Certified bond orders and spin correlations of [3]dendralene in the Pariser–Parr–Pople model

The molecule is C₆H₈, with the SMILES C=CC(=C)C=C. Its six carbons, numbered in that order, have one π orbital each, and the five bonds are 1–2–3–4, 5–6 and 3–5. The Hamiltonian is H = −Σ tᵢⱼhᵢⱼ + U Σ nᵢ↑nᵢ↓ + Σ Vᵢⱼ(nᵢ − 1)(nⱼ − 1), where hᵢⱼ = Σσ (c†ᵢσ cⱼσ + h.c.) hops along a bond. The hopping tᵢⱼ is 2.2 eV on 2–3 and 3–5, and 2.6 eV on the other bonds, with U = 11.26 eV. The geometry is idealized as flat, with bonds of 1.4 Å and 120° angles; 1–2–3–5 and 2–3–5–6 are trans. The last sum has each pair of atoms once. At r Å apart, Vᵢⱼ is Ohno's form U/√(1 + (Ur/14.4)²) rounded to 0.01 eV, which at the shortest distances gives 7.59 eV at 1.40 Å, 5.25 eV at 2.425 Å and 4.68 eV at 2.80 Å.

Consider the lowest state of this finite lattice model with six π electrons and total spin S = Sᶻ = 0, or the equal mixture if there are several. We bound its expectation values of nine local operators X, such as h₁₂, n₄↑n₄↓ and S₁·S₂. A bond's order is ⟨hᵢⱼ⟩/2.

Bounds are rounded outwards (lower ones down, upper ones up). Ratios and percentages come from the printed numbers.

The Hückel levels are ±4.585, ±2.600 and ±1.474 eV, so six free electrons close a shell below a gap of 2.948 eV. Atom by atom, the frontier orbitals are (0.43, 0.25, −0.35, −0.62, 0.25, 0.43) at −1.474 eV and (0.43, −0.25, −0.35, 0.62, −0.25, 0.43) at 1.474 eV. A Lanczos vector of spin 0 over 400 determinants shows that the lowest singlet has ⟨H⟩ ≤ −12.4239 eV, against −11.4819 eV for the best determinant found, a correlation energy of 0.9420 eV. So that singlet's ⟨X⟩ lies between the least and greatest values over all moments that obey its ceiling on ⟨H⟩, make ⟨A†B⟩ a positive semidefinite matrix, and have ⟨A†Z⟩ = 0 for Z = Σnᵢ − 6 and the total Sᶻ and S⁺. They are also invariant under spin rotations, particle–hole conjugation and the symmetry (1↔6, 2↔5). A and B run over 1, cᵢσ, nᵢ, nᵢ↑nᵢ↓, cᵢ↑cᵢ↓ and the spins Sᵢ and the families below, together with adjoints, spin-rotated images and i ↔ j.

level | added | moments | ⟨H⟩ ≥ | room under the ceiling | room/correlation energy | seconds for all X
1 | nᵢ↓cᵢ↑ on the 6 atoms | 56 | −13.9434 | 1.5195 | 161% | 0.6
2 | c†c and cc on all 15 pairs (the D, Q and G conditions); Sᶻᵢcⱼ↑ + S⁻ᵢcⱼ↓ on the 5 bonds | 166 | −12.4656 | 0.0417 | 4.4% | 1.9
3 | nᵢcⱼ↑ on the 5 bonds; c†ⱼ↓cᵢ↑cᵢ↓ on the 5 bonds; Sᶻᵢcₖ↑ + S⁻ᵢcₖ↓ on the 5 pairs i, k two bonds apart; the spin-½ parts of c†cc, one factor per atom, on the 5 connected triples | 411 | −12.4293 | 0.0054 | 0.57% | 5.2
4 | stationarity conditions, ⟨[H, A†B]⟩ = 0, true of any eigenstate, for A and B of the form cᵢ↑ or nᵢ↓cᵢ↑ | 423 | −12.4293 | 0.0054 | 0.57% | 5.7

Each end of each interval on ⟨X⟩ has its own verified certificate.

X | free electrons | level 1 | level 2 | level 3 | level 4 | symmetry-averaged trial state
h₁₂ | 1.858 | [1.14, 1.99] | [1.709, 1.847] | [1.765, 1.814] | [1.768, 1.811] | 1.792
h₂₃ | 0.726 | [0.09, 1.27] | [0.51, 0.72] | [0.570, 0.647] | [0.590, 0.627] | 0.607
h₃₄ | 1.716 | [0.60, 2.00] | [1.56, 1.79] | [1.653, 1.731] | [1.661, 1.723] | 1.696
h₁₂ − h₂₃ | 1.132 | [−0.01, 1.86] | [1.01, 1.32] | [1.126, 1.237] | [1.149, 1.214] | 1.185
n₃↑n₃↓ | 0.250 | [0.06, 0.40] | [0.162, 0.218] | [0.1841, 0.2034] | [0.1851, 0.2023] | 0.1939
n₄↑n₄↓ | 0.250 | [0.01, 0.39] | [0.133, 0.196] | [0.1542, 0.1767] | [0.1543, 0.1766] | 0.1656
S₁·S₂ | −0.324 | [−0.65, 0.65] | [−0.484, −0.418] | [−0.4619, −0.4379] | [−0.4608, −0.4390] | −0.4501
S₂·S₃ | −0.049 | [−0.60, 0.60] | [−0.100, −0.035] | [−0.0711, −0.0475] | [−0.0705, −0.0480] | −0.0582
S₂·S₄ | 0.000 | [−0.64, 0.64] | [0.011, 0.064] | [0.0244, 0.0430] | [0.0245, 0.0429] | 0.0336

Level 2 proves that bond 1–2 has a higher order than 2–3, that the interaction lowers ⟨n₄↑n₄↓⟩, that the interaction lowers ⟨S₁·S₂⟩, that the spins on atoms 2 and 4 are ferromagnetically correlated and that the interaction lowers ⟨n₃↑n₃↓⟩. Subtracting level 4's intervals of h₁₂ and h₂₃ would give [1.141, 1.221], 1.23 times as wide as bounding the difference itself. Stationarity narrows the intervals by 1% for n₄↑n₄↓ up to 52% for h₂₃.

A worse trial state raises the ceiling. At level 3 the interval for h₂₃ then grows like this:

ceiling raised by | room | interval | width/√room
0 | 0.0054 | [0.570, 0.647] | 1.0
0.005 | 0.0104 | [0.555, 0.661] | 1.0
0.02 | 0.0254 | [0.525, 0.691] | 1.0
0.08 | 0.0854 | [0.456, 0.758] | 1.0

From the first row to the third, the width goes as the room to the power 0.50, near the ½ expected if the least energy at fixed ⟨X⟩ is quadratic in ⟨X⟩.